Frustrating spins 1 and 3/2 on an 8-site fragment of the face-centred cubic lattice

Sites 1, 2, 3, 8 have spin s = 1; sites 4, 5, 6, 7 have spin s = 3/2. H = Σ J Sᵢ·Sⱼ over 10 bonds:
J = 4 on 3–5, 6–8
J = 1 on 1–5, 2–6, 3–6, 4–6, 5–7, 5–8
J = x on 1–3, 2–8
As x rises from 0, bound the first point x* at which the ground state's total spin changes.

Bounds are rounded outwards (lower ones down, upper ones up), and the intercepts and slopes of the states' lines are rounded up. Percentages come from the printed bounds.

Write H = A + xB. For x ≤ 0, Lieb–Mattis applies to the sublattices {1,2,3,4,7,8} and {5,6}, of spins 4×1 + 2×3/2 = 7 and 2×3/2 = 3, so S = 4. Let E be the lowest energy with S = 4, and F that of the other 10 sectors. Certified diagonalization (0.3 s) gives, at x = 0:
S | multiplets | energy ≥ | slope ⟨B⟩ ≤
0 | 168 | −26.471 | 1.193
1 | 451 | −26.869 | 1.281
2 | 601 | −27.458 | 1.417
3 | 598 | −28.117 | 1.577
4 | 482 | −28.797 | 1.749
5 | 322 | −24.577 | 1.439
6 | 178 | −19.460 | 1.027
7 | 80 | −12.357 | 1.033
The 3 sectors left out have energy ≥ −3.148.

Split B into solvable pieces:
  S₁·S₃ ≥ −1×(1 + 1) = −2; likewise S₂·S₈
So B ≥ −2×2 = −4. By Weyl, F ≥ −28.117 − 4x while E's state at x = 0 gives E ≤ −28.796 + 1.749x, so x* ≥ 0.679/5.749 ≥ 0.118.

E and F are concave, so they lie above their chords and below their states' lines ⟨A⟩ + x⟨B⟩. The spin holds while one of E's lines is under F's chords, and has changed once one of F's lines is under E's chords. A coarse scan first finds the spin changed at x = 1.5, so start there.
x = 1.5: E ≥ −26.47 with line −28.252 + 1.189x, and F ≥ −26.626 (S = 2) with line −25.68 − 0.629x.
  −28.796 + 1.749x minus F's chord is −0.679 at 0 and 0.4535 at 1.5, so x* ≥ 1.5×0.679/1.1325 ≥ 0.89.
  −25.68 − 0.629x minus E's chord is 3.117 at 0 and −0.1535 at 1.5, so x* ≤ 1.5×3.117/3.2705 ≤ 1.43.
x = 1.2: E ≥ −26.861 with line −28.541 + 1.402x, and F ≥ −26.725 (S = 3) with line −27.551 + 0.69x.
  [0, 1.2] is safe: at worst, at 1.2, −26.858 < −26.725.
  −28.541 + 1.402x minus F's chord is −0.1336 at 1.2 and 0.188 at 1.5, so x* ≥ 1.2 + 0.3×0.1336/0.3216 ≥ 1.324.
  −25.68 − 0.629x minus E's chord is 0.4262 at 1.2 and −0.1535 at 1.5, so x* ≤ 1.2 + 0.3×0.4262/0.5797 ≤ 1.421.
x = 1.4: E ≥ −26.593 with line −28.371 + 1.271x, and F ≥ −26.601 (S = 3) with line −27.375 + 0.554x.
  −28.371 + 1.271x minus F's chord is −0.1208 at 1.2 and 0.0094 at 1.4, so x* ≥ 1.2 + 0.2×0.1208/0.1302 ≥ 1.3855.
  −27.375 + 0.554x minus E's chord is 0.1508 at 1.2 and −0.0064 at 1.4, so x* ≤ 1.2 + 0.2×0.1508/0.1572 ≤ 1.3919.
x = 1.39: E ≥ −26.605 with line −28.3821 + 1.2786x, and F ≥ −26.6059 (S = 3) with line −27.3849 + 0.5606x.
  −28.3821 + 1.2786x minus F's chord is −0.12278 at 1.2 and 0.001054 at 1.39, so x* ≥ 1.2 + 0.19×0.12278/0.123834 ≥ 1.3883.
  −27.3849 + 0.5606x minus E's chord is 0.14882 at 1.2 and −0.000666 at 1.39, so x* ≤ 1.2 + 0.19×0.14882/0.149486 ≤ 1.3892.

So 1.3883 ≤ x* ≤ 1.3892. The width is 0.065% of the lower end, and Weyl's bound reached 8.5% of that end. To first order in x, S = 3 would cross at (−28.117 + 28.797)/(1.749 − 1.577) ≈ 3.95. Classical spins start to cant near 1.20. Further diagonalization finds a ground state with S = 3 at x = 1.4; S = 2 at x = 1.5; S = 0 at x = 2, 3, 5 and 10.